Pairing of 10 active nucleons in orbits of a spherical Nilsson potential: quasi-spin bounds

Above a frozen core, the model keeps seven levels (1f5/2, 2p3/2, 2p1/2, 0j15/2, 0i11/2, 1g9/2, 0k17/2) at ε = 0, 0.5, 1.9, 2.4, 2.8, 3.9, 7.9 MeV, with room for Ω = 3, 2, 1, 8, 6, 5, 9 time-reversed pairs. All 10 nucleons are paired (seniority 0). With p_j pairs in level j, and S₊ = Σ S_j₊ creating a pair in any state,
H = p₂ + 3.8 p₃ + 4.8 p₄ + 5.6 p₅ + 7.8 p₆ + 15.8 p₇ − G S₊S₋, G = 0.6 MeV.
Bound the lowest energy E in this sector.

Bounds are rounded outwards (lower ones down, upper ones up), and the terms that go into them to the safe side. Gaps come from the printed numbers, unless stated otherwise.

The levels are quasi-spins 3/2, 1, 1/2, 4, 3, 5/2, 9/2, with S_j₊S_j₋ = p_j(Ω_j − p_j + 1). The Fermi sea p = (3, 2, 0, 0, 0, 0, 0) gives E ≤ 2 − 0.6·(3·1 + 2·1) = −1. The total quasi-spin is ≤ 17, so its Casimir gives S₊S₋ ≤ 5·30 = 150 and E ≥ 2 − 0.6·150 = −88. The state φ that attains 150 fills each level to 5/34, and has energy (5/34)·259 − 90 ≤ −51.9.

Schur complement. The state φ draws 5 of 34 places without replacement, so its energy variance is (5·29/33)·[2939.88/34 − (259/34)²] ≤ 124.96. Orthogonal to φ the quasi-spin is ≤ 16, so S₊S₋ ≤ 4·29 and H ≥ 2 − 0.6·116 = −67.6. With φ's energy rounded down, the lower root of (−51.92 − E)(−67.6 − E) = 124.96 gives E ≥ −73.5.

Cooper pairs as bosons. Since p_j ≥ S_j₊S_j₋/Ω_j, Cauchy–Schwarz shows that each pair has at least the energy z, for any z < 0 with G Σ Ω_j/(2ε_j − z) ≤ 1. At z = −14.01 that sum is 0.6·(3/14.01 + 2/15.01 + 1/17.81 + 8/18.81 + 6/19.61 + 5/21.81 + 9/29.81) < 1, so E ≥ 5·(−14.01) ≥ −70.1.

Two-level pieces. Write H as a sum of six pieces, each with one step of the spectrum and a share of G, so that E is at least the sum of their minima. With q pairs above level k, a piece is tridiagonal in q, for two quasi-spins that Perron–Frobenius makes maximal.
k | piece | quasi-spins | q | lowest ≥
1 | 1 q − 0.042 S₊S₋ | 3/2, 31/2 | 2 to 5 | −2.13
2 | 2.8 q − 0.132 S₊S₋ | 5/2, 29/2 | 0 to 5 | −9.19
3 | 1 q − 0.048 S₊S₋ | 3, 14 | 0 to 5 | −3.60
4 | 0.8 q − 0.042 S₊S₋ | 7, 10 | 0 to 5 | −4.44
5 | 2.2 q − 0.096 S₊S₋ | 10, 7 | 0 to 5 | −11.25
6 | 8 q − 0.24 S₊S₋ | 25/2, 9/2 | 0 to 5 | −30.03
Piece 1 has diagonal (−0.646, −0.822, −0.83, −0.67) and off-diagonal −0.042·(√261, √448, √405). Shifted by 2.13, its pivots are 1.48, 0.998, 0.508, 0.054 > 0.
Piece 2 has diagonal (−0.66, −2.084, −2.98, −3.348, −3.188, −2.5) and off-diagonal −0.132·(√145, √448, 27, √832, 25). Shifted by 9.19, its pivots are 8.53, 6.81, 5.06, 3.33, 1.65, 0.10 > 0.
Piece 3 has diagonal (−0.48, −0.92, −1.168, −1.224, −1.088, −0.76) and off-diagonal −0.048·(√280, √648, √936, √1000, √720). Shifted by 3.60, its pivots are 3.12, 2.47, 1.83, 1.20, 0.586, 0.011 > 0.
Summing all six, E ≥ −60.64.

Barta. No off-diagonal element of H is positive, so E is at least the least local energy Hψ/ψ of any ψ > 0. With the amplitude Π x_j^p_j on each placement of the 5 pairs, Hψ/ψ = Σ 2ε_j p_j − G[5 + (Σ p_j/x_j)(Σ (Ω_j − p_j) x_j)]. For x = 1, 0.945, 0.7904, 0.7487, 0.7181, 0.6456, 0.4723, the five lowest of the 344 fillings p and the highest are
(0, 0, 0, 0, 0, 5, 0): 39 − 0.6·(5 + 7.7448·20.2293) ≥ −58.01
(3, 2, 0, 0, 0, 0, 0): 2 − 0.6·(5 + 5.1165·18.5673) ≥ −58.00
(3, 1, 1, 0, 0, 0, 0): 4.8 − 0.6·(5 + 5.3234·18.7219) ≥ −58.00
(0, 0, 0, 0, 0, 0, 5): 79 − 0.6·(5 + 10.5865·21.0958) ≥ −58.00
(0, 0, 0, 0, 5, 0, 0): 28 − 0.6·(5 + 6.9629·19.8668) ≥ −58.00
(1, 2, 0, 0, 0, 0, 2): 33.6 − 0.6·(5 + 7.351·19.6227) ≥ −55.95
So E ≥ −58.01.

The projected BCS state (S₁₊ + 0.94 S₂₊ + 0.8 S₃₊ + 0.76 S₄₊ + 0.73 S₅₊ + 0.65 S₆₊ + 0.47 S₇₊)⁵|0⟩/5! has a squared norm of about 8971, the t⁵ coefficient of (1 + t)³ (1 + 0.8836 t)² (1 + 0.64 t) (1 + 0.5776 t)⁸ (1 + 0.5329 t)⁶ (1 + 0.4225 t)⁵ (1 + 0.2209 t)⁹. It has ⟨p⟩ ≈ 0.790, 0.478, 0.183, 1.34, 0.939, 0.637, 0.631 and, from unrounded values, Σ 2ε_j⟨p_j⟩ ≤ 27.8099 and ⟨S₊S₋⟩ ≥ 141.9972, so E ≤ 27.8099 − 0.6·141.9972 ≤ −57.388. Barta's least and greatest local energies Hψ/ψ for a converged ψ > 0 (344 components, 20 ms) give −57.390 ≤ E ≤ −57.389, with ⟨p⟩ ≈ 0.794, 0.480, 0.184, 1.34, 0.934, 0.642, 0.628. That upper bound is a gain of 56.389 MeV on the sea, of which this projected state misses 0.0018%.

The column G = 0.6 gives the gap from each lower bound above to −57.389, as a share of that gain. The other two use their own gains, and retuned, unrounded bounds.
method | G = 0.15 | G = 0.6 | G = 2.4 | time
Casimir | 804% | 54% | 11% | <1 ms
Schur | 742% | 29% | 0.35% | <1 ms
bosons | 219% | 23% | 6.7% | 0.2 s
two-level pieces | 154% | 5.8% | 0.28% | 0.1 s
Barta | 73% | 1.1% | 0.061% | 50 ms